Weighted cluster bounds for the Hubbard model on the two-leg ladder with flux π at n = 7/8

Spin-½ electrons move on an infinite one-dimensional lattice with sites A and B in each cell. Each cell's bonds, with the far end's cell offset in brackets, are of two types:
  α: A–A(1), with t = 1; B–B(1), with t = −1
  β (rungs): A–B, with t = 1
Each site has three bonds.

  H = −Σ_bonds t T_ij + Σ_sites U d_i,

with T_ij = Σ_σ (c†_iσ c_jσ + h.c.), n_i = n_i↑ + n_i↓ and d_i = n_i↑ n_i↓. Here U = 6. There are n = 7/8 electrons per site, or 7/4 per cell, and e is the ground-state energy per site. How well do clusters of 2 to 8 sites, and stars, bound e from below?

Bounds are rounded outwards (lower ones down, upper ones up), and levels are rounded down unless marked “about”. Unless stated otherwise, gaps and percentages come from the printed numbers.

Single bonds. Sharing each site's terms equally among its bonds writes H − μ Σ n_i, with μ = −0.7, as a sum of two-site operators h.
  α, 2 per cell: h = −T_12 + 2(d_1 + d_2) + (7/30)(n_1 + n_2). Its covalent and even ionic singlets form [[7/15, −2], [−2, 37/15]]. With N = 0 to 4 electrons the lowest levels are 0, −23/30, 22/15 − √5 ≥ −0.7695, 1.7 and 74/15.
  β, 1 per cell: the same h as α.
A cell has ⟨Σ n_i⟩ = 1.75, so e ≥ [2 × (−0.7695) − 0.7695 − 0.7 × 1.75]/2 ≥ −1.7668.

Stars. Give each site its own terms, with μ = 2, and half of each of its bonds. Its neighbours then enter through a single orbital 2, with hopping ½√(Σt²).
  Σt² = 3 × 1², so h = −√0.75 T_12 + 6 d_1 − 2 n_1, with lowest levels 0, −1 − 0.5√7 ≥ −2.3229, −2.8385, −0.5√19 ≥ −2.1795 and 2 for N = 0 to 4.
So e ≥ [2 × (−2.8385) + 2 × 1.75]/2 = −1.0885.

Upper bounds come from trial states. Uncorrelated sites, filled at random so as to minimize just the on-site terms, have energy 0. A Hartree–Fock state in a quadrupled cell (local spins up to 0.41, a net spin of 0.06 per site, densities that differ by up to 0.41 on equivalent sites) gives e ≤ −0.6052. Matrix-product states of bond dimension 16, 40 and 100 give e ≤ −0.7760, −0.8021 and −0.8104. A gap is the distance from a lower bound to −0.8104, relative to the energy 0.8104 gained over the uncorrelated sites.

Anderson's clusters. Averaging a ground state over the lattice's symmetries keeps its energy and gives equivalent terms equal means. All sites are equivalent. Symmetries may change signs of c, so within a type a hopping on a bond of opposite t counts with a minus sign. So if a cluster operator h has the same total coefficient, for each type of term, as one cell of H − μ Σ n_i, then 2e − 1.75μ = ⟨h⟩, which is at least the lowest level λ of h over all sectors of particle number and Sᶻ. Each bound has its own best μ, and a cluster's means refer to a mixture of the lowest states of h with the right density. The table gives the lower bound on e when each total is shared equally, and when the shares are optimized. Sites are named by position, so B1 is site B of cell 1.
row | sites | shape | bonds | largest sector | equal weights | optimized | gap | seconds
(a) | A0 B0 A1 | path | 1α 1β | 9 | −1.4718 | −1.3897 | 71% | <0.1
(b) | A0 B0 A1 B1 | 4-ring | 2α 2β | 36 | −1.1656 | −1.1656 | 44% | <0.1
(c) | A0 A1 B1 A2 | star | 2α 1β | 36 | −1.1154 | −1.0279 | 27% | <0.1
(d) | A0 B0 A1 B1 A2 | 4-ring, one dangling site | 3α 2β | 100 | −1.1066 | −0.9990 | 23% | 0.2
(e) | A0 B0 A1 B1 A2 B2 | two 4-rings | 4α 3β | 400 | −1.0054 | −0.9646 | 19% | 0.5
(f) | A0 B0 A1 B1 A2 B2 A3 | two 4-rings, one dangling site | 5α 3β | 1225 | −1.0120 | −0.9407 | 16% | 2
(g) | A0 B0 A1 B1 A2 B2 A3 B3 | three 4-rings | 6α 4β | 4900 | −0.9348 | −0.8982 | 11% | 8
With equal weights (f) loses to some smaller cluster. At equal size, optimized (c) beats (b) despite having fewer bonds.

Number the sites as listed, from 1. Row (a) has bonds α 13, β 12. Its optimized weights, at μ = 1.04, round to
  h = −2 T_13 − T_12 + 6.78 d_1 + 1.21 d_2 + 4.01 d_3 − 1.19 n_1 − 0.44 n_2 − 0.45 n_3.
With 0, 1, 2, … electrons the lowest levels are about 0.00, −3.09, −4.601, −4.599, −3.69, 0.90, 7.84. The proved minimum gives e ≥ [−4.6006 + 1.04 × 1.75]/2 = −1.3903. A separate certificate, not shown, has less rounded coefficients, and its own minimum over all particle numbers gives −1.3897.

Row (d) has bonds α 13 24 35, β 12 34. Its optimized weights, at μ = 1.39, round to
  h = −0.96 T_13 + 0.2 T_24 − 0.84 T_35 − 0.18 T_12 − 0.82 T_34 + 1.92 d_1 + 0.83 d_2 + 6.43 d_3 + 1.56 d_4 + 1.26 d_5 − 0.36 n_1 − 0.09 n_2 − 1.69 n_3 − 0.29 n_4 − 0.35 n_5.
The levels are about 0.00, −2.67, −3.94, −4.31, −4.433, −4.430, −3.65, −2.72, −1.39, 1.13, 6.44. The proved minimum gives e ≥ [−4.4329 + 1.39 × 1.75]/2 = −1.0002. A separate certificate with less rounded coefficients gives −0.9990.

Row (e) has bonds α 13 24 35 46, β 12 34 56. Its optimized weights, at μ = 1.49, round to
  h = −(T_13 + T_35)/2 + (T_24 + T_46)/2 − 0.2(T_12 + T_56)/2 − 0.8 T_34 + 2.09(d_1 + d_5)/2 + 2.09(d_2 + d_6)/2 + 3.91 d_3 + 3.91 d_4 − 0.52(n_1 + n_5)/2 − 0.52(n_2 + n_6)/2 − 0.97 n_3 − 0.97 n_4.
The levels are about 0.00, −2.04, −3.34, −3.91, −4.41, −4.536, −4.539, −3.92, −3.19, −2.05, −0.82, 2.14, 6.04. The proved minimum gives e ≥ [−4.5391 + 1.49 × 1.75]/2 = −0.9658. A separate certificate with less rounded coefficients gives −0.9646.

Row (f) has bonds α 13 24 35 46 57, β 12 34 56. In its certificate, at μ = 1.52, h is the sum over rows of the coefficient times the average of the operators.
operators | equal share | mean at equal shares (uncertified) | optimized coefficient, rounded
T_ij on α bonds, total −2:
  T_13 | 1/5 | 1.11 | −0.31
  −T_24 | 1/5 | 0.94 | −0.36
  T_35 | 1/5 | 0.79 | −0.65
  −T_46 | 1/5 | 1.11 | −0.33
  T_57 | 1/5 | 1.16 | −0.35
T_ij on β bonds, total −1:
  T_12 | 1/3 | 1.05 | −0.08
  T_34 | 1/3 | 0.82 | −0.56
  T_56 | 1/3 | 0.76 | −0.36
d_i, total 12:
  d_1 | 1/7 | 0.08 | 0.68
  d_2 | 1/7 | 0.07 | 0.76
  d_3 | 1/7 | 0.10 | 3.16
  d_4 | 1/7 | 0.10 | 2.67
  d_5 | 1/7 | 0.09 | 2.99
  d_6 | 1/7 | 0.05 | 1.29
  d_7 | 1/7 | 0.03 | 0.45
n_i, total −3.04:
  n_1 | 1/7 | 0.92 | −0.13
  n_2 | 1/7 | 0.89 | −0.21
  n_3 | 1/7 | 0.89 | −0.69
  n_4 | 1/7 | 0.90 | −0.65
  n_5 | 1/7 | 0.86 | −0.78
  n_6 | 1/7 | 0.81 | −0.41
  n_7 | 1/7 | 0.84 | −0.17
The levels are about 0.00, −1.65, −2.81, −3.66, −4.19, −4.43, −4.541, −4.543, −4.22, −3.67, −2.99, −1.81, 0.15, 2.70, 5.92. The proved minimum gives e ≥ [−4.5428 + 1.52 × 1.75]/2 = −0.9414. A separate certificate with less rounded coefficients gives −0.9407. Equal weights let ⟨T_57⟩ exceed ⟨T_35⟩ by 0.37, and the optimum brings both to about 0.94.

Reweighting (f) gains 0.0713, or 35% of its gap at equal weights. By the unrounded bounds of separate runs, reweighting only T_ij gives 24% of that gain, only d_i gives 21% and only n_i gives 7%. Reweighting all but T_ij gives 30%, all but d_i gives 33% and all but n_i gives 68%.

The gap 0.1303 of (f) splits among the terms of H by the difference of their uncertified means (each T as on the first bond of its type):
term | coefficient per site | mean in the bound | in the best trial state | part of the gap
T_ij on α bonds | −1 | 0.9378 | 0.7967 | 0.141
T_ij on β bonds | −0.5 | 0.8647 | 0.8046 | 0.030
d_i | 6 | 0.0716 | 0.0648 | −0.041

Result: −0.8982 ≤ e ≤ −0.8104, a gap of 11%. The lower bound comes from row (g), by a separate certificate that is not shown. The best mean-field energy found, −0.6052, is too high by 0.2052 to 0.2930.